A particle in a polyomino of 18 squares

· · A B · ·
· C D E F ·
G H I J K L
M N O P · ·
· · Q R · ·

A to R are unit squares. Bound the lowest eigenvalue λ of the continuum −∇² in the lettered region, with ψ = 0 on its walls. Then bound the probabilities of some well-occupied squares.

Bounds, including those on probabilities, are rounded outwards (lower ones down, upper ones up). Gaps and the probabilities' ranges come from the printed bounds.

Enlarging the region lowers λ, so the enclosing 6×5 box gives λ ≥ π²(1/36 + 1/25) ≥ 0.6689. Rounding it into a disc of the same area 18 also lowers it (Faber–Krahn), so λ ≥ 2.4048²π/18 ≥ 1.009. Along a wall-to-wall chord of length ℓ, the kinetic energy is at least π²/ℓ² per unit probability. Summed over the axis-parallel chords through a point, 1/ℓ² is 1/36 + 1/25 = 61/900 in I and J; 1/25 + 1/16 = 41/400 in D, E, O and P; 1/36 + 1/9 = 5/36 in H; 1/16 + 1/9 = 25/144 in C and N; 1/36 + 1/4 = 5/18 in G and K; 1/25 + 1/4 = 29/100 in A, B, Q and R; and no less in F, L and M. So λ ≥ 61π²/900 ≥ 0.6689.

The inscribed 3×3 rectangle CDEHIJNOP gives λ ≤ 2π²/9 ≤ 2.194. A better trial state mixes the normalized ground states of four rectangles, each extended by zero: u₁ on CDEHIJNOP (3×3, level 2.194), u₂ on ABDEIJOPQR (2×5, level 2.863), u₃ on CDEFHIJK (4×2, level 3.085) and u₄ on GHIJMNOP (4×2, level 3.085). Where they overlap, (∫uᵢuⱼ, ∫∇uᵢ·∇uⱼ) is (0.733, 1.10) for u₁u₂; (0.722, 1.24) for u₁u₃ and u₁u₄; (0.626, 0.634) for u₂u₃; (0.442, 0.448) for u₂u₄; (0.240, −0.533) for u₃u₄. These are rounded to the safe side, and ψ = 3u₁ + 4u₂ + 5u₃ + 5u₄ has ∫ψ² ≥ 190.632 and ∫|∇ψ|² ≤ 337.234, so λ ≤ 1.770.

Hersch's method gives each shared edge its own number p, and adds p∫ψ² over that edge to the energy on one side and −p∫ψ² on the other, which changes nothing in total. Each square then separates into intervals with these Robin coefficients at their ends (∞ at walls), and λ is at least the lowest square's level. The table gives each interval's two coefficients and its ground state, with rounded constants and coordinates measured within the square, and adds up the exact levels, each rounded down.

square | x ends: ground state | y ends: ground state | level ≥
A | (∞, 0.08): sin(1.62x) | (−1.4, ∞): sinh(1.14(1−y)) | 2.624 − 1.301 = 1.323
B | (−0.08, ∞): sin(1.52(1−x)) | (−1.31, ∞): sinh(0.995(1−y)) | 2.304 − 0.990 = 1.314
C | (∞, −0.85): sin(0.661x) | (−0.69, ∞): sin(0.935(1−y)) | 0.436 + 0.874 = 1.310
D | (0.85, 0.15): cos(0.913x − 0.75) | (−0.31, 1.4): sin(0.691(1−y) + 0.46) | 0.833 + 0.476 = 1.309
E | (−0.15, 1.2): sin(0.798(1−x) + 0.59) | (−0.16, 1.31): sin(0.819(1−y) + 0.56) | 0.636 + 0.670 = 1.306
F | (−1.2, ∞): sinh(0.790(1−x)) | (−0.25, ∞): sin(1.39(1−y)) | −0.625 + 1.941 = 1.316
G | (∞, −1.62): sinh(1.45x) | (0.54, ∞): sin(1.85(1−y)) | −2.107 + 3.438 = 1.331
H | (1.62, −0.43): sin(0.592x + 0.35) | (0.38, 0.69): cos(0.982y − 0.37) | 0.350 + 0.964 = 1.314
I | (0.43, 0.26): cos(0.804x − 0.49) | (0.4, 0.31): cos(0.818y − 0.46) | 0.646 + 0.668 = 1.314
J | (−0.26, 1.35): sin(0.733(1−x) + 0.50) | (0.74, 0.16): cos(0.879y − 0.70) | 0.536 + 0.773 = 1.309
K | (−1.35, 2.94): sinh(1.27(1−x) + 0.46) | (∞, 0.25): sin(1.72y) | −1.607 + 2.942 = 1.335
L | (−2.94, ∞): sinh(2.92(1−x)) | (∞, ∞): sin(πy) | −8.545 + 9.869 = 1.324
M | (∞, −0.98): sin(0.244x) | (∞, −0.54): sin(1.12y) | 0.059 + 1.259 = 1.318
N | (0.98, −0.68): sinh(0.578x + 0.68) | (∞, −0.38): sin(1.28y) | −0.334 + 1.645 = 1.311
O | (0.68, 0.33): cos(0.953x − 0.62) | (1.62, −0.4): sin(0.635y + 0.37) | 0.908 + 0.403 = 1.311
P | (−0.33, ∞): sin(1.33(1−x)) | (0.98, −0.74): sinh(0.671y + 0.84) | 1.761 − 0.451 = 1.310
Q | (∞, 0.54): sin(1.85x) | (∞, −1.62): sinh(1.45y) | 3.438 − 2.107 = 1.331
R | (−0.54, ∞): sin(1.12(1−x)) | (∞, −0.98): sin(0.244y) | 1.259 + 0.059 = 1.318

Hence λ ≥ 1.306, set by E. Subdividing tightens this. Each row below uses the optimal p on its grid for the lower bound, and Rayleigh–Ritz with piecewise biquadratic functions for the upper one. Graded parts grow as 1:3:5:… from both ends.

parts per side | numbers p | functions | lower | upper | gap/upper | time
1 | 25 | 51 | 1.312 | 1.453 | 9.7% | 6 ms
2 equal | 122 | 245 | 1.366 | 1.439 | 5.1% | 20 ms
4 equal | 532 | 1065 | 1.398 | 1.433 | 2.4% | 40 ms
8 equal | 2216 | 4433 | 1.415 | 1.431 | 1.1% | 0.2 s
8 graded | 2216 | 4433 | 1.4210 | 1.4290 | 0.56% | 0.2 s
16 graded | 9040 | 18081 | 1.4264 | 1.4287 | 0.16% | 0.9 s

The certificate's 1.306 closes 71% of the gap between Faber–Krahn's 1.009 and the upper bound 1.4287.

Add a potential ±v where the ground state has probability P. As a trial state it gives λ(±v) ≤ λ ± vP, so with λ ≤ 1.4287, Hersch's lower bounds on λ(+v) and λ(−v) confine P.

place | v | λ(+v) ≥ | λ(−v) ≥ | proved range of P | best trial state
I | 0.5 | 1.5398 | 1.2995 | 22.2% to 25.9% | 24.1%
J | 0.5 | 1.4898 | 1.3503 | 12.2% to 15.7% | 13.9%
D | 0.5 | 1.4840 | 1.3563 | 11.0% to 14.5% | 12.7%
O | 0.5 | 1.4749 | 1.3656 | 9.2% to 12.7% | 10.9%